Width of the second band of the optical superlattice −8 cos 4x − 5 cos 6x

An atom on the infinite line has H = −d²/dx² + V with V = −8 cos 4x − 5 cos 6x, of period π, in recoil units. Bound the width of band 2, counting the lowest as 1.

Bounds are rounded outwards (lower ones down, upper ones up). Percentages, and bounds on the width for this V, come from the printed numbers.

V is even, so by Floquet theory gap n lies between the levels aₙ and bₙ that grow out of cos nx and sin nx. Band 2 runs from max(a₁, b₁) to min(a₂, b₂), and bounding all four as below shows that these are b₁ and a₂. Adding the amplitudes gives V ≥ v = −13.

b₁ is the lowest level among sin x, sin 3x, sin 5x, …, where
V sin x = 4 sin 3x − 1.5 sin 5x − 2.5 sin 7x
V sin 3x = 4 sin x + 2.5 sin 3x − 4 sin 7x − 2.5 sin 9x
V sin 5x = −1.5 sin x − 4 sin 9x − 2.5 sin 11x
V sin 7x = −2.5 sin x − 4 sin 3x − 4 sin 11x − 2.5 sin 13x
V sin 9x = −2.5 sin 3x − 4 sin 5x − 4 sin 13x − 2.5 sin 15x
Twice the mean of f(H − E)g, for f and g up to sin 9x, is the matrix

  [1 − E, 4, −1.5, −2.5, 0]
  [4, 11.5 − E, 0, −4, −2.5]
  [−1.5, 0, 25 − E, 0, −4]
  [−2.5, −4, 0, 49 − E, 0]
  [0, −2.5, −4, 0, 81 − E]

At E = −0.4585 its pivots in Gaussian elimination (exact in sign) are 1.46, 0.988, 6.79, 6.13 and −1.88. As one is negative, min–max gives b₁ < −0.4585. On the omitted waves H − E ≥ q² + v − E, where q ≥ 11 is the wave number. So the Schur complement is at least the matrix minus Σ uuᵀ/(q² + v − E), with u each wave's column of couplings. For the lower bound take E = −0.4591:

omitted | u | denominator
sin 11x | (0, 0, −2.5, −4, 0) | 121 − 13 + 0.4591 = 108.4591
sin 13x | (0, 0, 0, −2.5, −4) | 169 − 13 + 0.4591 = 156.4591
sin 15x | (0, 0, 0, 0, −2.5) | 225 − 13 + 0.4591 = 212.4591

The entries that change are
(3, 3): 25.4591 − 6.25/108.4591 ≈ 25.401475
(3, 4): 0 − 10/108.4591 ≈ −0.092201
(4, 4): 49.4591 − 16/108.4591 − 6.25/156.4591 ≈ 49.271632
(4, 5): 0 − 10/156.4591 ≈ −0.063914
(5, 5): 81.4591 − 16/156.4591 − 6.25/212.4591 ≈ 81.327419

The pivots become 1.46, 0.993, 6.84, 6.16 and 0.511. As none is negative, b₁ ≥ −0.4591.

a₂ is the second level among 1, cos 2x, cos 4x, …, where
V × 1 = −8 cos 4x − 5 cos 6x
V cos 2x = −4 cos 2x − 2.5 cos 4x − 4 cos 6x − 2.5 cos 8x
V cos 4x = −4 − 2.5 cos 2x − 4 cos 8x − 2.5 cos 10x
V cos 6x = −2.5 − 4 cos 2x − 4 cos 10x − 2.5 cos 12x
V cos 8x = −2.5 cos 2x − 4 cos 4x − 4 cos 12x − 2.5 cos 14x
Up to cos 8x the matrix is

  [−2E, 0, −8, −5, 0]
  [0, −E, −2.5, −4, −2.5]
  [−8, −2.5, 16 − E, 0, −4]
  [−5, −4, 0, 36 − E, 0]
  [0, −2.5, −4, 0, 64 − E]

At E = −0.1683 its pivots are 0.337, 0.168, −211, 17.3 and −0.0840. As two are negative, a₂ < −0.1683. For the lower bound take E = −0.1689:

omitted | u | denominator
cos 10x | (0, 0, −2.5, −4, 0) | 100 − 13 + 0.1689 = 87.1689
cos 12x | (0, 0, 0, −2.5, −4) | 144 − 13 + 0.1689 = 131.1689
cos 14x | (0, 0, 0, 0, −2.5) | 196 − 13 + 0.1689 = 183.1689

The entries that change are
(3, 3): 16.1689 − 6.25/87.1689 ≈ 16.09720
(3, 4): 0 − 10/87.1689 ≈ −0.11472
(4, 4): 36.1689 − 16/87.1689 − 6.25/131.1689 ≈ 35.93770
(4, 5): 0 − 10/131.1689 ≈ −0.07624
(5, 5): 64.1689 − 16/131.1689 − 6.25/183.1689 ≈ 64.01280

The pivots become 0.338, 0.169, −210, 17.4 and 0.0338. As only one is negative, a₂ ≥ −0.1689.

So 0.2896 ≤ a₂ − b₁ ≤ 0.2908. With other numbers of waves in each sector:

waves | b₁ | a₂ | uncertainty/width | time
2 | [−0.56, −0.35] | [−0.30, 0.01] | 179% | 2 ms
3 | [−0.469, −0.429] | [−0.22, 0.01] | 93% | 2 ms
4 | [−0.4599, −0.4548] | [−0.184, −0.106] | 29% | 2 ms
5 | [−0.45908, −0.45858] | [−0.16887, −0.16837] | 0.34% | 3 ms
6 | [−0.4590233, −0.4590169] | [−0.16887, −0.16842] | 0.16% | 2 ms
7 | [−0.45902279, −0.45902225] | [−0.168828, −0.168792] | 0.013% | 2 ms
8 | [−0.45902277, −0.45902265] | [−0.16882520, −0.16882481] | 0.00018% | 2 ms

The width therefore lies in [0.29019745, 0.29019796], about 9.7% of the free value 4 − 1.

A band's Wannier function is centred on x = 0 if its two edges have the same parity, and on π/2 otherwise (Kohn, Zak). Certified with up to 24 waves, and rounded outwards:

band | bottom | top | centre
1 | a₀ ≥ −2.80 | a₁ ≤ −2.68 | 0
2 | b₁ ≥ −0.46 | a₂ ≤ −0.16 | π/2
3 | b₂ ≥ 6.74 | a₃ ≤ 7.95 | π/2
4 | b₃ ≥ 12.16 | b₄ ≤ 16.16 | 0

Changing one amplitude:

amplitude of cos 6x | width of band 2
5 | [0.290, 0.291]
0 | [0.788, 0.789]
−2.5 | [0.423, 0.424]
−5 | [0.290, 0.291]
−10 | [0.184, 0.185]
−15 | [0.124, 0.125]